The head of the 2 ← 0 band of ⁷⁸Se³⁷Cl⁺

For the ³Σ⁻ state of ⁷⁸Se³⁷Cl⁺, with electron spin ignored, let ρ = r/(2.046 Å) > 0 be the scaled bond length and z = 1 − 1/ρ. At rotational quantum number J, in cm⁻¹,

H_J = 0.1606(−d²/dρ² + J(J + 1)/ρ²) + V, V = 407300z² − 552000z³ − 766000z⁴ − 2007000z⁵ + 41000000z⁶.

The constant B = 0.1606 belongs to the reduced mass 25.071 u. V was fitted to CCSD(T)/def2-TZVPP energies from 1.86 to 2.32 Å (rms error 2 cm⁻¹ about its unrounded minimum) and made to keep a single well outside that range; the rounded numbers define H_J.

Its eigenvalues are E(v, J), v = 0, 1, …. The R branch has lines R(J) = E(2, J + 1) − E(0, J). Find a J at which they stop rising and turn back, and prove it. All claims are about this model, not about experiment.

Bounds, including derived ones, are rounded outwards (lower ones down, upper ones up). Widths come from the rounded bounds, not all of which are printed.

An uncertified grid solution has rotational constants B₀ = 0.160241 and B₂ = 0.158784. With m = J + 1 the lines are then near 1010.42 + 0.319025m − 0.001457m², highest at J ≈ 108.48. The centrifugal term −4Dm³, with D = 0.1606²/407300 = 6.33×10⁻⁸, moves this to 105.52, and the grid's own lines peak at J = 104. A proof needs opposite signs for

R(104) − R(103) = E(2, 105) − E(2, 104) − E(0, 104) + E(0, 103),
R(105) − R(104) = E(2, 106) − E(2, 105) − E(0, 105) + E(0, 104).

Upper bounds alone decide neither. Sharp lower bounds up to v = 2 need a rough one on v = 3. Sturm's theorem gives V ≥ 316000(z − 0.0007)² − 1 on z < 1. This Kratzer potential has the exact levels 316000·0.9993²·(1 − g/n²) − 1, with g = 316000/0.1606 = 1967621.42 and n = v + ½ + √(g + (J + ½)²). Hence E(3, 103) ≥ 3263.8 (n = 1410.032499), E(3, 104) ≥ 3296.5 (n = 1410.106437), E(3, 105) ≥ 3329.6 (n = 1410.181083) and E(3, 106) ≥ 3362.9 (n = 1410.256436).

At J = 105, the 3 functions ρ^(1567 + k) exp(−1554ρ), k = 0, 1, 2, have Ritz values θ = 2030.795, 2530.103, 3025.264, rounded up. The residuals (H − θᵢ)φᵢ of the Ritz vectors have the Gram matrix

G ≈ [63.518, −19.392, 11.447; −19.392, 250.75, −56.999; 11.447, −56.999, 617.75].

The distances to 3329.6 are d = 1298.8, 799.50, 304.34. Lehmann's lower bounds are the eigenvalues of the matrix form of Temple's formula,

θᵢδᵢⱼ − Gᵢⱼ/√(dᵢdⱼ) ≈ [2030.746, 0.019, −0.018; 0.019, 2529.788, 0.116; −0.018, 0.116, 3023.233],

namely E(0, 105) ≥ 2030.746, E(1, 105) ≥ 2529.788 and E(2, 105) ≥ 3023.233.

The table's first two rows take their upper bounds from ρ^1567 to ρ^1569, times exp(−1554ρ), and each later row adds one power at either end. Widths of enclosures are relative to 2B = 0.3212, the spacing of lines near the band's origin. Bounds that are not printed are kept to 7 decimals. Lehmann's times leave out optimizing the Kratzer potential and the exponents.

lower bounds | width of E(0, 105) | width of E(2, 105) | R(104) − R(103) | R(105) − R(104) | time
Kratzer | 10500% | 43300% | [−173, 173] | [−173, 173] | 200 ms
Lehmann, 3 functions | 15% | 632% | [−2.1, 2.1] | [−2.1, 2.1] | 20 ms
Lehmann, 5 functions | 0.0059% | 618% | [−2.0, 2.0] | [−2.0, 2.0] | 30 ms
Lehmann, 7 functions | 9.3×10⁻⁵% | 0.65% | [−0.0002, 0.0040] | [−0.0034, 0.0009] | 30 ms
Lehmann, 9 functions | 3.1×10⁻⁵% | 0.025% | [0.00182, 0.00199] | [−0.00138, −0.00120] | 40 ms
Lehmann, 11 functions | 3.1×10⁻⁵% | 0.00034% | [0.0019085, 0.0019108] | [−0.0012925, −0.0012902] | 40 ms

Both signs are first decided with 9 functions. The last row gives

J | E(0, J) | E(2, J + 1) | R(J)
103 | [1964.3541390, 1964.3541391] | [2991.8013752, 2991.8013762] | [1027.4472361, 1027.4472372]
104 | [1997.3975562, 1997.3975563] | [3024.8467020, 3024.8467031] | [1027.4491457, 1027.4491469]
105 | [2030.7530880, 2030.7530881] | [3058.2009425, 3058.2009435] | [1027.4478544, 1027.4478555]

So the R branch of ⁷⁸Se³⁷Cl⁺ turns back at J = 104, about 17.0 cm⁻¹ above the band's origin. The rigid estimate 108.48 is 4 lines too late, and the corrected one, 105.52, is 2 lines too late.

Gaps and ratios use the printed bounds unless stated. Intermediate decimals and uncertified values are each rounded from full precision, but the formula for the lines and both estimates of J use the printed constants.